Moment hierarchy for the spin-5/2 Heisenberg model on a bond-depleted body-centred cubic lattice, J = (1, 0.8, 0.6, 0.4)

Spins 5/2 sit on an infinite body-centred cubic lattice with 1/8 of its bonds removed. Its 3D cell has four sites (A1, A2, B1, B2), and A2(1,0,0) is A2 shifted by (1,0,0) cells. Each cell's 14 bonds form four symmetry classes:
class 1, J₁ = 1: A1–A2, A1–A2(1,0,0), A1–A2(0,−1,0), A1–A2(1,−1,0) (making sheets)
class 2, J₂ = 0.8: B1–B2, B1–B2(0,−1,0) (making chains)
class 3, J₃ = 0.6: A1–B1(1,0,0), A1–B2(0,−1,−1), A2–B1(1,0,−1), A2–B2(−1,0,0) (making chains)
class 4, J₄ = 0.4: A1–B1, A1–B2(1,−1,−1), A2–B1(0,0,−1), A2–B2 (making chains)
H = Σ J Sᵢ·Sⱼ counts each bond once, with ħ = 1. Bound the ground-state energy per site, e.

Bounds and proved ranges are rounded outwards (lower ends down, upper ends up), and a tiny safety margin can shift even round values. Gaps and percentages come from the printed numbers.

Let c₁, c₂, c₃, c₄ be the means of ⟨S·S⟩ over each class. Then e = c₁ + 0.4 c₂ + 0.6 c₃ + 0.4 c₄. Squares give a first bound. Their four-spin terms cancel by S×S = iS, and an unbonded pair is given its extreme S·S.
Let S be A1's spin, and L₁ the sum over A2, A2(1,0,0), A2(0,−1,0), A2(1,−1,0), L₃ the sum over B1(1,0,0), B2(0,−1,−1) and L₄ the sum over B1, B2(1,−1,−1). For U = −16.83 S − 2.5 L₁ − 1.83 L₃ − 1.16 L₄ + iS×(L₁ + 0.73 L₃ + 0.46 L₄) and V = 42.09 + S·(L₁ + 0.73 L₃ + 0.46 L₄),
  0 ≤ U†·U + V² = 4249.995975 + 195.99 S·L₁ + 144.4163 S·L₃ + 91.9732 S·L₄ + 15L₁² + 21.925 L₁·L₃ + 13.85 L₁·L₄ + 8.011775 L₃² + 10.1221 L₃·L₄ + 3.1971 L₄².
On average S·L₁ = 4c₁, S·L₃ = 2c₃, S·L₄ = 2c₄, L₁² ≤ 110, L₁·L₃ ≤ 50, L₁·L₄ ≤ 50, L₃² ≤ 30, L₃·L₄ ≤ 25 and L₄² ≤ 30, so 783.96 c₁ + 288.8326 c₃ + 183.9464 c₄ ≥ −8278.064725.
Let S be B1's spin, and L₂ the sum over B2, B2(0,−1,0), L₃ the sum over A1(−1,0,0), A2(−1,0,1) and L₄ the sum over A1, A2(0,0,1). For U = −10.59 S − 2.5 L₂ − 1.42 L₃ − L₄ + iS×(L₂ + 0.57 L₃ + 0.4 L₄) and V = 26.48 + S·(L₂ + 0.57 L₃ + 0.4 L₄),
  0 ≤ U†·U + V² = 1682.486275 + 121.09 S·L₂ + 70.3917 S·L₃ + 49.876 S·L₄ + 15L₂² + 17.075 L₂·L₃ + 12L₂·L₄ + 4.859275 L₃² + 6.83 L₃·L₄ + 2.4 L₄².
On average S·L₂ = 2c₂, S·L₃ = 2c₃, S·L₄ = 2c₄, L₂² ≤ 30, L₂·L₃ ≤ 25, L₂·L₄ ≤ 25, L₃² ≤ 30, L₃·L₄ ≤ 25 and L₄² ≤ 30, so 242.18 c₂ + 140.7834 c₃ + 99.752 c₄ ≥ −3247.889525.
Multiplying by 0.001276 and 0.001645 and adding gives e ≥ −15.90559 + R, with the remainder R = −0.00034 c₁ + 0.00162 c₂ − 0.00014 c₃ + 0.0012 c₄ (rounded away from zero). Since c₁ ≤ 25/4, c₂ ≥ −35/4, c₃ ≤ 25/4 and c₄ ≥ −35/4, R ≥ −0.02768. So e ≥ −15.9333.

Any state bounds e from above. These repeat a unit along the given cell vectors, perhaps with commuting or disjoint gates on top, so that interval arithmetic can evaluate them on the infinite lattice.
optimized unit | repeated by | e ≤
eight unentangled spins | (1,0,0) (1,−1,−2) (0,1,0) | −15 + 10⁻⁶
eight spins with 28 commuting gates exp(−iθSᶻSᶻ), one a bond, in local axes | (1,0,0) (1,−1,−2) (0,1,0) | −15.4629
four 6-site clusters | (2,−1,0) (1,1,0) (1,−1,−2) | −15.2286
two 6-site and one 4-site cluster joined by seven 2-site gates | (2,−1,−2) (1,1,0) (1,−1,0) | −15.3137

The matrix ⟨P†Q⟩ over any list of operators is positive semidefinite in every state. A ground state averaged over symmetries keeps its energy, so entries can be equated under translations and 8 point operations, and many vanish or coincide by spin symmetries and time reversal. Optimizing over the remaining entries, or moments, is a semidefinite program, whose dual certificate is verified in interval arithmetic. Lists are centred on A1 and B1, with 1 included, and reach is the sum of an operator's sites' distances from the centre, in bonds. For example, with A1, A2, B1(1,0,0) as sites 0 to 2, the matrix's real part, summed over components, includes
P \ Q | S₀ | S₁ | S₂ | iS₀×S₁ | iS₀×S₂
S₀ | 35/4 | c₁ | c₃ | −c₁ | −c₃
S₁ | c₁ | 35/4 | ⟨S₁·S₂⟩ | c₁ | 0
S₂ | c₃ | ⟨S₁·S₂⟩ | 35/4 | 0 | c₃
iS₀×S₁ | −c₁ | c₁ | 0 | 1225/16 − c₁ − ⟨(S₀·S₁)²⟩ | (35/4)⟨S₁·S₂⟩ − Re⟨(S₀·S₁)(S₀·S₂)⟩
iS₀×S₂ | −c₃ | 0 | c₃ | (35/4)⟨S₁·S₂⟩ − Re⟨(S₀·S₁)(S₀·S₂)⟩ | 1225/16 − c₃ − ⟨(S₀·S₂)²⟩

rung | operators added (how many at each centre) | moments | e ≥ | relative gap to −15.4629 | uncertified c₁, c₂, c₃, c₄ | seconds
1 | Sᵢ to reach 1 (9+7) | 17 | −21.0001 | 36% | −8.75, −8.75, −8.75, −8.75 | <0.1
2 | Sᵢ to reach 3 (91+81) | 220 | −21.0001 | 36% | −8.75, −8.75, −8.75, −8.75 | 0.2
3 | Sᵢ·Sⱼ on bonds to reach 1 (8+6) | 242 | −21.0001 | 36% | −8.75, −8.75, −8.75, −8.75 | 0.2
4 | Sᵢ×Sⱼ on bonds to reach 1 (8+6) | 242 | −15.7783 | 2.0% | −6.60, −6.80, −6.50, −6.39 | 0.3
5 | rank-2 SᵢSⱼ on bonds to reach 1 (8+6) | 242 | −15.7783 | 2.0% | −6.60, −6.80, −6.50, −6.39 | 0.3
6 | products of spins two steps apart to reach 2 (162+111) | 1362 | −15.6027 | 0.90% | −6.54, −6.75, −6.41, −6.30 | 2
7 | Sᵢ to reach 4 (189+175); Sᵢ·Sⱼ on bonds to reach 3 (56+44); Sᵢ×Sⱼ on bonds to reach 3 (56+44) | 3890 | −15.5728 | 0.71% | −6.53, −6.73, −6.40, −6.29 | 32
Rank 2 is the symmetric traceless part of the tensor product, and pairs two steps apart get all three products. The levels of a two-arm star require 2c₄ ≥ −15, but rungs 1, 2 and 3 have −17.50, −17.50 and −17.50. Rung 4 has −12.78.

Starting from rung 6's −15.6027, each group of operators is either dropped or extended by one shell, and the extensions' gains were used to choose rung 7:
operators | e ≥ if dropped | next reach (how many) | moments | e ≥ if extended
Sᵢ | −19.2630 | 4 (189+175) | 1609 | −15.5741
Sᵢ·Sⱼ on bonds | −15.6619 | 3 (56+44) | 2190 | −15.6027
Sᵢ×Sⱼ on bonds | −15.6618 | 3 (56+44) | 2942 | −15.5991
rank-2 SᵢSⱼ on bonds | −15.6027 | not run | – | –
products of spins two steps apart | −15.7783 | not run | – | –
Dropping Sᵢ costs most, 3.6603 or 2618% of that rung's gap. Of the extensions that were run, that of Sᵢ gains most, 0.0286 or 20% of that rung's gap. Adding Sᵢ×Sⱼ on bonds gained 5.2218 at first, but only 0.0591 of that is lost by dropping them now.

Rung 7 raises the −15.9333 worked out above to −15.5728, with a separate certificate that isn't printed. So −15.5728 ≤ e ≤ −15.4629, which is 0.4629 to 0.5728 below the unentangled state's −15. Quantum Monte Carlo on 1152 sites at temperature 1/20 gives an uncertified −15.5326 ± 0.0036, 37% of the way from the lower bound to the upper. Minimizing and maximizing a mean under rung 6 and e ≤ −15.4629 bounds it too.
symmetry-averaged mean | rung 7, uncertified | best trial state | proved range
c₁ | −6.525 | −6.477 | −6.660 to −6.285
c₂ | −6.730 | −6.641 | −7.043 to −6.226
c₃ | −6.397 | −6.373 | not run
c₄ | −6.292 | −6.265 | −6.656 to −5.819
S·S on A1–B2 (2 steps) | 6.094 | not run | 5.780 to 6.237
S·S on A1–A1(1,0,0) (2 steps) | 6.122 | not run | ≥ 5.712
S·S on A1–A1(0,0,1) (3 steps) | −6.016 | not run | −6.540 to −5.156
S·S on A1–A2(−1,0,0) (3 steps) | −6.036 | not run | not run
S·S on A1–A1(2,0,0) (4 steps) | 6.027 | not run | not run

At other values of J₂, rung 6 and a state with commuting gates, its repeating unit and angles chosen afresh for each row, give these bounds, beside the rung's uncertified means:
J₂ | e ≥ | e ≤ | relative gap | c₁ | c₂ | c₃ | c₄ | S·S on A1–B2
0.2 | −13.6120 | −13.5040 | 0.80% | −6.51 | −6.48 | −6.51 | −6.38 | 6.15
0.4 | −14.2665 | −14.1476 | 0.84% | −6.52 | −6.60 | −6.48 | −6.36 | 6.14
0.6 | −14.9310 | −14.8017 | 0.87% | −6.53 | −6.68 | −6.44 | −6.33 | 6.12
1 | −16.2800 | −16.1293 | 0.93% | −6.54 | −6.80 | −6.38 | −6.28 | 6.09
1.2 | −16.9616 | −16.7995 | 0.96% | −6.55 | −6.84 | −6.35 | −6.25 | 6.07
1.6 | −18.3353 | −18.1482 | 1.0% | −6.56 | −6.90 | −6.29 | −6.20 | 6.03